Exact dimer ground states of a spin-½ chain with one dimer per cell

Each cell n ∈ ℤ has spins aₙ and bₙ of length ½ (ħ = 1), in that order. With Tₙ = aₙ + bₙ,

H = D + λV, D = Σₙ 0.5 Tₙ², V = Σₙ [bₙ·Tₙ₊₂ + 2 bₙ₊₁·Tₙ].

Singlets on these dimers have energy 0. Bracket the range −λ₋ ≤ λ ≤ λ₊ in which no state is lower.

Bounds are rounded outwards (lower ones down, upper ones up). Percentages come from the printed bounds.

If C is a spin, or a sum of spins, outside a dimer of total spin T, and has length at most ℓ, then −r T²/2 ≤ C·T ≤ ℓ T²/2, with r = 1 for ℓ = ½ and ℓ + 1 otherwise, the triplet being the worst case. H ≥ 0 as long as each dimer's term in D pays for its terms in λV.

For λ > 0, the terms of V, grouped by dimer, obey (bₙ₋₂ + bₙ₊₁)·Tₙ + bₙ₊₁·Tₙ ≥ −(2 + 1) Tₙ²/2, so λ₊ ≥ 1/3. H is also the sum of the translates of

0.12 T₂² + 0.18 T₃² + 0.14 T₄² + 0.06 T₅² + λ[0.24 b₁·T₃ + 0.3 b₂·T₄ + 0.46 b₃·T₅ + 0.8 b₃·T₂ + 0.7 b₄·T₃ + 0.5 b₅·T₄],

which on b₁…b₅ first turns negative at |λ| = 0.4068 for total spin ½, 0.4097 for 3/2, 0.5098 for 5/2 and 1.4193 for 7/2 (and no sooner for any other), so λ₊ ≥ 0.406.

Any state with ⟨λV⟩ < 0 wins once |λ| > ⟨D⟩/|⟨V⟩|. Trial states that gained little or nothing are left out. As a product state that repeats every cell, couple a₁ with b₂ to a singlet, so that ⟨a₁·b₂⟩ = −3/4. Per cell this has ⟨D⟩ = 3/4 and ⟨V⟩ = −3/2, so λ₊ ≤ 1/2. The best state of a finite run, with singlets elsewhere, gives λ₊ ≤ 0.4869 on a₁…b₆ (total spin 0). Matrix-product states of bond dimension χ give λ₊ ≤ 0.7811/1.6090 ≤ 0.4855 (χ = 4), 0.7532/1.6147 ≤ 0.4665 (χ = 8), 0.7555/1.6491 ≤ 0.4582 (χ = 16) and 0.7500/1.6443 ≤ 0.4562 (χ = 32). The shares printed above for b₁…b₅ are rounded, so its optimized bound below is higher. Sharing each term among its copies in a cluster, equally or optimally, gives these lower bounds on λ₊:

best cluster tried of each length | equal shares | optimized | short of 0.4562 by | time
b₁…b₃ | 0.314 | 0.333 | 27% | 0.02 s
a₁…b₃ | 0.333 | 0.333 | 27% | 0.03 s
b₁…b₄ | 0.329 | 0.369 | 19% | 0.03 s
a₁…b₄ | 0.362 | 0.397 | 13% | 0.05 s
b₁…b₅ | 0.338 | 0.408 | 11% | 0.08 s
a₁…b₅ | 0.377 | 0.418 | 8.4% | 0.2 s
b₁…b₆ | 0.352 | 0.420 | 7.9% | 0.8 s
a₁…b₆ | 0.383 | 0.426 | 6.6% | 4 s

So 0.426 ≤ λ₊ ≤ 0.4562. The lower bound comes from the row a₁…b₆, and the upper from the state with χ = 32, by separate certificates that are not printed.

For λ < 0, the terms of −V, grouped by dimer, obey −(bₙ₋₂ + bₙ₊₁)·Tₙ − bₙ₊₁·Tₙ ≥ −(1 + 1/2) Tₙ²/2, so λ₋ ≥ 2/3.

As a product state that repeats every cell, point a₁, b₁ up. Per cell this has ⟨D⟩ = 1 and ⟨V⟩ = 3/2, so λ₋ ≤ 2/3. So λ₋ = 2/3 exactly.